Ground-state bootstrap of two coupled Kerr oscillators with three-photon driving

Bosonic modes a and b have, with no cut-off on the number of quanta,
  H = a†²a² + 2b†²b² − 2b†b − 0.5(b†³ + b³) + (a†b† + ab) − (a†b + b†a).
Bound its lowest eigenvalue E₀ on both sides.

Bounds, including derived ones, are rounded outwards (lower ones down, upper ones up). Widths and growth factors come from the printed numbers.

Means are taken in a ground state, averaged over complex conjugation, so they are real. The equations of motion are
  [a, H] = 2a†a² + b† − b
  [b, H] = 4b†b² − 1.5b†² + a† − a − 2b
Stationarity, ⟨[O, H]⟩ = 0, gives
  O = a: 2⟨a†a²⟩ = 0
  O = b: 4⟨b†b²⟩ − 1.5⟨b²⟩ − 2⟨b⟩ = 0
  O = a²: 4⟨a†a³⟩ + 2⟨a²⟩ − 2⟨ab⟩ + 2⟨b†a⟩ = 0
  O = a†b: −2⟨a†b†a²⟩ + 4⟨b†²ab⟩ − 1.5⟨ab²⟩ + ⟨a²⟩ − ⟨a†a⟩ − 2⟨b†a⟩ − ⟨b²⟩ + ⟨b†b⟩ = 0
  O = ab: 2⟨a†a²b⟩ + 4⟨b†ab²⟩ − 1.5⟨b†²a⟩ − ⟨a²⟩ + ⟨a†a⟩ − 2⟨ab⟩ − ⟨b²⟩ + ⟨b†b⟩ + 1 = 0
No operator lowers the ground energy, so ⟨O†[H, O]⟩ ≥ 0:
  O = a: −2⟨a†²a²⟩ − ⟨ab⟩ + ⟨b†a⟩ ≥ 0
  O = a†: 2⟨a†²a²⟩ + 4⟨a†a⟩ + ⟨ab⟩ − ⟨b†a⟩ ≥ 0
  O = b: −4⟨b†²b²⟩ + 1.5⟨b³⟩ − ⟨ab⟩ + ⟨b†a⟩ + 2⟨b†b⟩ ≥ 0
  O = b†: 4⟨b†²b²⟩ − 1.5⟨b³⟩ + ⟨ab⟩ − ⟨b†a⟩ + 6⟨b†b⟩ − 2 ≥ 0
  O = a†a: −⟨ab⟩ + ⟨b†a⟩ ≥ 0
  O = a†b: 2⟨a†²b†a²b⟩ − 4⟨a†b†²ab²⟩ + 1.5⟨a†ab³⟩ − ⟨a†a²b⟩ + ⟨a†b†a²⟩ + 6⟨a†b†ab⟩ + ⟨b†ab²⟩ − ⟨b†²ab⟩ − 4⟨b†²b²⟩ + 1.5⟨b³⟩ − 2⟨ab⟩ + ⟨b†a⟩ + 2⟨b†b⟩ ≥ 0

By themselves, squares O†O with O above degree 2 add nothing, since their leading terms can't cancel. They count in the rows that impose both ⟨O†O⟩ ≥ 0 and ⟨O†[H, O]⟩ ≥ 0. The table has the least and greatest ⟨H⟩ that the constraints allow, for all O up to a degree, from exactly checked semidefinite duals. The width between them is relative to 1.05, the best upper bound's gain over the best coherent state, whose energy is about −3.805.

constraints | free moments | lower | upper | width | seconds
squares only | 37 | −5.505 | none | — | 0.03
both, degree 2 | 55 | −5.505 | −1.378 | 3.9 | 0.09
both, degree 3 | 129 | −4.904 | −3.430 | 1.4 | 2
both, degree 4 | 241 | −4.853209 | −4.779 | 0.071 | 27

A trial state with 30 oscillator states a mode gives E₀ ≤ −4.853164. With constraints left out at degree 3, each bound's distance from the opposite end of the best interval, [−4.853209, −4.853164], grows by the factor in brackets:

restriction | lower | upper
O above degree 2 only annihilates | −5.225 (×7.3) | −1.499 (×2.4)
O above degree 2 has at most one creation operator | −5.064 (×4.1) | −1.633 (×2.3)
no O above degree 2 mixes modes | −5.032 (×3.5) | −2.013 (×2.0)
⟨O†[H, O]⟩ ≥ 0 only to degree 2, stationarity kept | −4.909 (×1.1) | −1.668 (×2.2)
⟨O†O⟩ only to degree 2 | −5.491 (×13) | −2.317 (×1.8)

With ⟨H⟩ at most the trial state's energy, the constraints bound other means, beside uncertified values.

mean of | certified at degree 3 | an optimum with squares only
a†a | [1.16, 1.34] | 1.22
b†b | [1.39, 1.52] | 1.68
a†²a² | [0.78, 1.02] | 0.81
a† + a | [−0.12, 0.11] | 0.028
a†² + a² | [−1.72, −1.48] | −1.59
a†b + b†a | [1.99, 2.30] | 2.22
a†b† + ab | [−2.49, −2.15] | −2.26
a†b†ab | [1.70, 2.02] | 2.08

The best coherent state, rounded to a = −i and b = −0.4 − 1.1i, gives E₀ ≤ −3.774. On the Fock states |0, 2⟩, |1, 1⟩, |2, 0⟩, |2, 2⟩, |3, 1⟩,
  H = [0, −√2, 0, 0, 0; −√2, −2, −√2, 2, 0; 0, −√2, 2, 0, √3; 0, 2, 0, 2, −√6; 0, 0, √3, −√6, 4],
and the vector (0.37, 1, 0.3, −0.43, −0.2) gives E₀ ≤ −3.8. The ratio ⟨a†²a²⟩/⟨a†a⟩² is in [0.43, 0.76], so the number distribution is narrower than Poisson's.